Barta's rule for the t–J model on the complete bipartite graph of 2 + 3 sites

The bonds ⟨ij⟩ are 1–3, 1–4, 1–5, 2–3, 2–4, 2–5. N electrons, at most one to a site, hop with amplitude −t and interact by Σ J(Sᵢ·Sⱼ − nᵢnⱼ/4). Does Barta's rule, that E₀ ≥ min Hψ/ψ for positive ψ, apply to the lowest level E₀ of the sector named? Enclose that level.
  (a) N = 4; t = 2; J = 1; Sᶻ = 0; even under the site swap (1 2)(3 4), odd under the site swap (1 2) and even under ↑ ↔ ↓
  (b) N = 4; t = 1; J = 2; Sᶻ = 0; even under the site swap (1 2)(3 4), odd under the site swap (1 2) and even under ↑ ↔ ↓
  (c) N = 4; t = 1; J = 1; Sᶻ = 0; even under the site swap (1 2)(3 4), odd under the site swap (1 2) and even under ↑ ↔ ↓

Bounds are rounded outwards (lower ones down, upper ones up). Percentages come from the rounded numbers as printed.

(a) Label an empty site 0, and order the creation operators by site, ↑ before ↓. A symmetry relabels them, and reordering gives a sign. The amplitudes (with their weights) are ψ₁ on ↑↑↓↓0 (2), ψ₂ on ↑↑↓0↓ (4), ψ₃ on ↑↓↑↓0 (4), ψ₄ on ↑↓↑0↓ (8), ψ₅ on ↑0↑↓↓ (8), ψ₆ on ↑0↓↓↑ (4). The weight w counts the configurations that share an amplitude, up to a sign. H is symmetric for the squared norm Σ wψ², and ⟨H⟩ = Σ wψ(Hψ)/Σ wψ². Now
  (Hψ)₁ = −2ψ₁ + 2ψ₃ − 4ψ₆
  (Hψ)₂ = −2ψ₂ + 2ψ₄ + 4ψ₅
  (Hψ)₃ = ψ₁ − ψ₃ − 4ψ₅
  (Hψ)₄ = ψ₂ − ψ₄ + 2ψ₅ + 2ψ₆
  (Hψ)₅ = 2ψ₂ − 2ψ₃ + 2ψ₄ − (1/2)ψ₅ + (1/2)ψ₆
  (Hψ)₆ = −2ψ₁ + 4ψ₄ + ψ₅ − ψ₆
The rule needs every off-diagonal element of H to be negative or zero. Around ψ₄ → ψ₂ → ψ₅ → ψ₄ the elements are 1, 4, 2. An odd number are positive, and changing the signs of amplitudes keeps the elements' product. So they cannot all be made negative, and the rule does not apply.

For an upper bound, ψ = (12, 6, −6, −3, −4, 8) has Hψ = (−68, −34, 34, 17, 24, −48) and ⟨H⟩ = (−1632 − 816 − 816 − 408 − 768 − 1536)/(288 + 144 + 144 + 72 + 128 + 256) = −249/43 ≤ −5.7906. Yet (3, 1, 3, 2, 1, 1) goes to (−4, 6, −4, 3, 0, 2), from which the rule would give the false E₀ ≥ −4/3.

Making every off-diagonal element negative can only lower E₀, as replacing ψ by |ψ| shows, and then the rule holds. That matrix maps (10, 9, 7, 7, 8, 9) to (−70, −64, −49, −50, −109/2, −65), so E₀ ≥ −65/9 ≥ −7.2223. Completing squares keeps the signs:
  ⟨ψ|H + 6|ψ⟩ = 2(2ψ₁ + ψ₃ − 2ψ₆)² + 4(2ψ₂ + ψ₄ + 2ψ₅)² + (2/9)(9ψ₃ − 8ψ₅ + 2ψ₆)² + (4/9)(9ψ₄ + 2ψ₅ + 4ψ₆)² + 4(ψ₅ + ψ₆)² + 8ψ₅² ≥ 0,
so E₀ ≥ −6.

Hence −6 ≤ E₀ ≤ −5.7906, a gap of 5.5% of the trial energy's depth below the best unsymmetrized configuration (at −2). Numerically (uncertified) E₀ ≈ −5.7944, so the lower bound has 98% of the slack.

(b) Now
  (Hψ)₁ = −4ψ₁ + 4ψ₃ − 2ψ₆
  (Hψ)₂ = −4ψ₂ + 4ψ₄ + 2ψ₅
  (Hψ)₃ = 2ψ₁ − 2ψ₃ − 2ψ₅
  (Hψ)₄ = 2ψ₂ − 2ψ₄ + ψ₅ + ψ₆
  (Hψ)₅ = ψ₂ − ψ₃ + ψ₄ − ψ₅ + ψ₆
  (Hψ)₆ = −ψ₁ + 2ψ₄ + 2ψ₅ − 2ψ₆
Around ψ₄ → ψ₂ → ψ₅ → ψ₄ the elements are 2, 2, 1, so again the rule does not apply.

For an upper bound, ψ = (12, 6, −6, −3, −2, 5) has Hψ = (−82, −40, 40, 21, 16, −32) and ⟨H⟩ = (−1968 − 960 − 960 − 504 − 256 − 640)/(288 + 144 + 144 + 72 + 32 + 100) = −1322/195 ≤ −6.7794. Yet (3, 1, 3, 2, 1, 1) goes to (−2, 6, −2, 0, 0, 1), from which the rule would give the false E₀ ≥ −2/3.

With its off-diagonal elements made negative, H maps (9, 9, 5, 5, 4, 5) to (−66, −64, −36, −37, −28, −37), so E₀ ≥ −37/5 = −7.4. Better,
  ⟨ψ|H + 7|ψ⟩ = (2/3)(3ψ₁ + 4ψ₃ − 2ψ₆)² + (4/3)(3ψ₂ + 4ψ₄ + 2ψ₅)² + (4/21)(7ψ₃ − 6ψ₅ + 4ψ₆)² + (8/21)(7ψ₄ − ψ₅ + 3ψ₆)² + (4/133)(24ψ₅ + 19ψ₆)² + (344/19)ψ₅² ≥ 0,
so E₀ ≥ −7.

Hence −7 ≤ E₀ ≤ −6.7794, a gap of 7.9% of the trial energy's depth below the best unsymmetrized configuration (at −4). Numerically E₀ ≈ −6.7913, so the lower bound has 95% of the slack.

(c) Now
  (Hψ)₁ = −2ψ₁ + 2ψ₃ − 2ψ₆
  (Hψ)₂ = −2ψ₂ + 2ψ₄ + 2ψ₅
  (Hψ)₃ = ψ₁ − ψ₃ − 2ψ₅
  (Hψ)₄ = ψ₂ − ψ₄ + ψ₅ + ψ₆
  (Hψ)₅ = ψ₂ − ψ₃ + ψ₄ − (1/2)ψ₅ + (1/2)ψ₆
  (Hψ)₆ = −ψ₁ + 2ψ₄ + ψ₅ − ψ₆
Around ψ₄ → ψ₂ → ψ₅ → ψ₄ the elements are 1, 2, 1, so again the rule does not apply.

For an upper bound, ψ = (11, 6, −5, −3, −3, 6) has Hψ = (−44, −24, 22, 12, 25/2, −26) and ⟨H⟩ = (−968 − 576 − 440 − 288 − 300 − 624)/(242 + 144 + 100 + 72 + 72 + 144) = −1598/387 ≤ −4.1291. Yet (3, 1, 3, 2, 1, 1) goes to (−2, 4, −2, 1, 0, 1), from which the rule would give the false E₀ ≥ −2/3.

With its off-diagonal elements made negative, H maps (7, 6, 4, 4, 4, 5) to (−32, −28, −19, −19, −37/2, −24), so E₀ ≥ −24/5 = −4.8. Better,
  ⟨ψ|H + 21/5|ψ⟩ = (2/55)(11ψ₁ + 10ψ₃ − 10ψ₆)² + (4/55)(11ψ₂ + 10ψ₄ + 10ψ₅)² + (8/3465)(63ψ₃ − 55ψ₅ + 25ψ₆)² + (4/3465)(126ψ₄ + 5ψ₅ + 55ψ₆)² + (4/1295)(60ψ₅ + 37ψ₆)² + (776/185)ψ₅² ≥ 0,
so E₀ ≥ −21/5.

Hence −4.2 ≤ E₀ ≤ −4.1291, a gap of 3.3% of the trial energy's depth below the best unsymmetrized configuration (at −2). Numerically E₀ ≈ −4.1375, so the lower bound has 88% of the slack.